Inner projections for two electrons on a 3-sphere

Two electrons on the surface of a 3-sphere in ℝ⁴ have H = −½(∇₁² + ∇₂²) + V, with V = 5/r along the chord r, for unit radius. For a radius of 5 bohr the energy is E/25 hartree. E is the lowest level of symmetry ¹P°, whose states are functions of r times z₁ + z₂.

Bounds are rounded outwards (lower ones down, upper ones up). Gaps come from the printed numbers.

Write the state as f(r) times the free state with orbital momenta 0 and 1. On f, H = 3/2 + K + V, and means ⟨…⟩ have the weight r²(4 − r²)^(3/2) on [0, 2]. Here Krᵏ = ¼k(k + 6) rᵏ − k(k + 1) rᵏ⁻², so Kr = −2/r + (7/4)r and Kr² = −6 + 4r². Its levels are 0, 4, 10, 18, … ⟨Krᵏ⟩ = 0 and ⟨r⟩ = μ = (128/35)/π ≈ 1.164105 give ⟨r⁻¹⟩ = (7/8)μ, ⟨r²⟩ = 3/2, ⟨r³⟩ = (16/9)μ, ⟨r⁴⟩ = 3 and ⟨r⁵⟩ = (128/33)μ.

Schwarz's inequality gives V ≥ |g⟩⟨g|/⟨g²/V⟩ for any g. Choosing g = (K − ε)f makes this weaker repulsion solvable: it lifts as many of K's levels above ε as the quadratic form G = ⟨fg⟩ + ⟨g²/V⟩ has negative directions. Try f = 1 + (5/2)r, with Kf = −5/r + (35/8)r and 1/V = r/5:
⟨f²⟩ = ⟨1 + 5r + (25/4)r²⟩ = 1 + 5μ + 75/8 = 83/8 + 5μ
⟨f Kf⟩ = ⟨−5/r − 25/2 + (35/8)r + (175/16)r²⟩ = −(35/8)μ − 25/2 + (35/8)μ + 525/32 = 125/32
⟨rf²⟩ = ⟨r + 5r² + (25/4)r³⟩ = μ + 15/2 + (100/9)μ = 15/2 + (109/9)μ
⟨rf Kf⟩ = ⟨−5 − (25/2)r + (35/8)r² + (175/16)r³⟩ = −5 − (25/2)μ + 105/16 + (175/9)μ = 25/16 + (125/18)μ
⟨r(Kf)²⟩ = ⟨25/r − (175/4)r + (1225/64)r³⟩ = (175/8)μ − (175/4)μ + (1225/36)μ = (875/72)μ.
So G ≈ 6.7357 − 20.054ε + 4.3197ε², negative from 0.364 to 4.278. K's next level is 4, so this proves only E − 3/2 ≥ 4. This f has the exact cusp, so (K + V)f = 25/2 + (35/8)r, with mean 4.34549 and variance 0.399. Temple's bound would need a mean below the free level 4.

At ε = 4.278, two levels must be lifted:
f = 1 + 0.15r − 0.66r²
g = −0.3/r − 0.318 − 0.3792r + 0.18348r²
⟨fg⟩ ≈ −0.2187
⟨g²/V⟩ ≈ 0.1305;
f = 1 + 2.4r + 1.5r²
g = −4.8/r − 13.278 − 6.0672r − 0.417r²
⟨fg⟩ ≈ ⟨−4.8/r − 24.798 − 45.1344r − 34.89528r² − 10.1016r³ − 0.6255r⁴⟩ ≈ −157.3533
⟨g²/V⟩ ≈ ⟨4.608/r + 25.49376 + 46.91008r + 33.02475r² + 9.576954r³ + 1.012009r⁴ + 0.0347778r⁵⟩ ≈ 157.3456.
G ≈ [[−0.0882, 0.00232], [0.00232, −0.0077]] is negative definite, so E − 3/2 ≥ 4.278. Bazley's projection on 1, 2, 4, 8 and 16 of K's eigenfunctions gives 4.000, 4.266, 4.2738, 4.2769 and 4.27788.

Building f from the first n of 1, r, r², …, with Rayleigh–Ritz in the same, encloses E − 3/2. Gaps are relative to V's shift of this level, about 4.28.
n | lower | upper | gap | time
2 | 3.99 | 4.30 | 7.2% | 10 ms
3 | 4.2781867 | 4.2781942 | 0.00018% | 10 ms
4 | 4.278191714 | 4.278191760 | 1.1×10⁻⁶% | 10 ms
So 5.778191714 ≤ E ≤ 5.778191760.